Relaxation rate of a kinetically constrained spin chain

In equilibrium the sites of an infinite chain independently hold 0 or 1, with probabilities 1/4 and 3/4. Site i is redrawn at rate 1 in the surroundings 0·00, 0·10, 0·11, 1·01, 1·10, 1·11 (the dot is site i), and is frozen otherwise. Bound the generator's gap Δ.

All bounds are rounded outwards (lower ones down, upper ones up). The percentage width comes from the printed bounds, as does the percentage after “at least”, which is rounded down.

Minus the generator is H = Σhᵢ, where hᵢ = g(1 − average over site i), and the rate g depends on the context, which is written with a dot for that site. A site with 11 on its right is always mobile, so that string can spread to free any site, and only constants are invariant.

On 2 free sites (in parentheses) between fixed ones, the nonzero blocks of H are
0(00,01,10,11)00: [[6,−3,−3,0], [−1,4,0,−3], [−1,0,1,0], [0,−1,0,1]]/4, characteristic polynomial x(x − 1)(4x² − 8x + 1), eigenvalues 0, (2 − √3)/2, 1, (2 + √3)/2
0(00,01,10,11)01 (and 2 more with this spectrum): [[3,0,−3,0], [0,3,0,−3], [−1,0,4,−3], [0,−1,−1,2]]/4, eigenvalues 0, 1/2, 1, 3/2
1(00,01,11)00: [[3,−3,0], [−1,4,−3], [0,−1,1]]/4, characteristic polynomial x(16x² − 32x + 13), eigenvalues 0, (4 − √3)/4, (4 + √3)/4
1(00,01,10,11)10 (and 1 more with this spectrum): [[6,−3,−3,0], [−1,4,0,−3], [−1,0,4,−3], [0,−1,−1,2]]/4, eigenvalues 0, 1 (×2), 2
1(01,10,11)01: [[3,0,−3], [0,3,−3], [−1,−1,2]]/4, eigenvalues 0, 3/4, 5/4

On 3 free sites, the slowest blocks of H are
0(000,001,010,011,100,101,110,111)00: [[9,−3,−3,0,−3,0,0,0], [−1,4,0,−3,0,0,0,0], [−1,0,4,0,0,0,−3,0], [0,−1,0,4,0,0,0,−3], [−1,0,0,0,4,−3,0,0], [0,0,0,0,−1,4,0,−3], [0,0,−1,0,0,0,1,0], [0,0,0,−1,0,−1,0,2]]/4, characteristic polynomial x(16x² − 32x + 13)(256x⁵ − 1536x⁴ + 3200x³ − 2776x² + 879x − 32), eigenvalues 0, 0.0416, (4 − √3)/4, 0.656, 1.12, …
0(000,001,010,011,100,101,110,111)01: [[6,0,−3,0,−3,0,0,0], [0,3,0,−3,0,0,0,0], [−1,0,7,−3,0,0,−3,0], [0,−1,−1,5,0,0,0,−3], [−1,0,0,0,1,0,0,0], [0,0,0,0,0,3,0,−3], [0,0,−1,0,0,0,4,−3], [0,0,0,−1,0,−1,−1,3]]/4, eigenvalues 0, 0.110, 0.525, 0.759, 1.23, …
1(000,001,010,011,100,101,110,111)00: [[6,−3,−3,0,0,0,0,0], [−1,7,0,−3,0,−3,0,0], [−1,0,4,0,0,0,−3,0], [0,−1,0,4,0,0,0,−3], [0,0,0,0,3,−3,0,0], [0,−1,0,0,−1,5,0,−3], [0,0,−1,0,0,0,1,0], [0,0,0,−1,0,−1,0,2]]/4, eigenvalues 0, 0.0324, 0.571, 0.832, 1.09, …

A short certificate, checked exactly, is M = 0.18{h₁,h₂} + 0.5{h₂,h₃} + 0.32{h₃,h₄} + 0.85{h₁,h₃} + 0.15{h₂,h₄} + {h₁,h₄} + ΣᵢΣ_P aᵢ(P) Pᵢ ≥ 0, where h = ΣP, with one projector P for each context:
context | a₁, a₂, a₃, a₄ | 1 − Σa
0·00 | −0.4, 0.4, 0.6, 0.23 | 0.17
0·10 | 0.1, 0.39, 0.25, 0.09 | 0.17
0·11 | 0.25, 0.35, 0.14, 0.09 | 0.17
1·01 | 1, −0.1, −0.2, 0.13 | 0.17
1·10 | 0.2, 0.35, 0.2, 0.08 | 0.17
1·11 | −0.1, 0.5, 0.38, 0.05 | 0.17
The anticommutators have total weight 1 at each distance up to 3, as in H², and farther terms commute and have products ≥ 0. So the translates of M add up to at most H² − 0.17H, and Δ ≥ 0.17.

Upper bounds. A test function Σₓe^(ikx)uₓ gives Δ ≤ f/S, its Dirichlet form over its variance, per site. Below, [w] is 1 where the string w occurs and 0 elsewhere. For u = [1000] at k = π, f sums probability × rate × |change|² over one direction of each move that contributes: 000(1→0)000 3/16384 × 1/4 × 1; 100(1→0)000 9/16384 × 1/4 × 4; 100(1→0)001 27/16384 × 1/4 × 1; 100(1→0)1 27/1024 × 1/4 × 1; 10(1→0)001 27/4096 × 1/4 × 1. S is the Fourier sum of the covariances at all distances, and both come from unrounded values. The best few distinct bounds from each length of string, with k the best multiple of π/2 or π/3 for each u:
u | mean | covariance at distance 0, 1, … | k | S | f | Δ ≤
[0] | 1/4 | 3/16 | 0 | 3/16 | 87/512 | 29/32
[00] | 1/16 | 15/256, 3/256 | 0 | 21/256 | 75/1024 | 25/28
[10] | 3/16 | 39/256, −9/256 | π | 57/256 | 219/1024 | 73/76
[000] | 1/64 | 63/4096, 15/4096, 3/4096 | 0 | 99/4096 | 99/4096 | 1
[101] | 9/64 | 495/4096, −81/4096, 27/4096 | π | 711/4096 | 657/4096 | 73/79
[1000] | 3/256 | 759/65536, −9/65536, −9/65536, −9/65536 | π | 777/65536 | 303/32768 | 202/259
[10001] | 9/1024 | 0.00871, −0.0000772, −0.0000772, −0.0000772, … | π | 0.00892 | 0.00898 | 1.01
[110001] | 27/4096 | 0.00655, −0.0000435, −0.0000435, −0.0000435, … | π/2 | 0.00655 | 0.00781 | 1.20
Optimizing u on 2, 3, 7, 9 sites (2, 4, 64, 256 parameters, 0.3 s) gives Δ ≤ 0.822, 0.745, 0.60175, 0.60171 at k = 0, 0, π, π.

Lower bounds. Let εₘ be the least nonzero level of m consecutive terms with the worst fixed boundary. Terms more than 2 apart commute, so their products are ≥ 0, and ‖h‖ ≤ 1. Squaring the block and adding its translates, as Knabe did, then gives Δ ≥ (mεₘ − 2²)/(m − 2), which no length below makes positive. More flexibly, a semidefinite program makes Σᵢⱼhᵢhⱼ/(m − |i − j|) − γΣhᵢ/m + Y⊗1 − 1⊗Y ≥ 0 on the block, where Y acts on the excited states of m − 1 terms, within each class of strings that they connect. Over all translates Y cancels and only distant products are missing, so H² ≥ γH and Δ ≥ γ.
m | largest matrix | εₘ ≥ | that boundary | unknowns in Y | γ | seconds
3 | 8 | 0.0323 | 1…00 | 42 | fails (≈ −0.020) | 0.02
4 | 16 | 0.0277 | 1…01 | 217 | 0.569 | 0.06
5 | 32 | 0.0298 | 1…01 | 960 | 0.6005 | 0.4
6 | 64 | 0.0299 | 1…01 | 3968 | 0.60153 | 11
7 | 128 | 0.0299 | 1…01 | – | not run | 0.08
8 | 256 | 0.0299 | 1…01 | – | not run | 0.3

What mattered at m = 5. Each version of that inequality is limited by a worst block state (uncertified), whose products at distance 0, 1, … add up to about the best γ, in units of its energy. With Y = 0 it has ≈0, 1, 17, 48, 34% of its energy on successive terms, whereas Y forces equal shares.
version | % of its energy in the leading contexts | products by distance | γ
Y = 0 | 0·00: 83, 0·10: 7, 1·10: 6, 1·01: 3, the rest: 1 | 1.000, −1.163, −0.062, 0.016, 0.0004 | none
no products beyond distance 2 | 0·11: 49, 0·00: 19, 1·01: 16, 0·10: 12, the rest: 4 | 1.000, −0.207, −0.324 | 0.468
full | 0·11: 45, 1·01: 19, 0·00: 19, 0·10: 13, the rest: 4 | 1.000, −0.144, −0.345, 0.079, 0.011 | 0.6005

So 0.60153 ≤ Δ ≤ 0.60171, a width of 0.030% of the upper bound. The level ε₈ ≤ 0.0300, with ≈0, ≈0, ≈0, <1, 15, 47, 36, 2% of its energy on successive terms, lies at least 95% below Δ: the ends put it inside the bulk gap.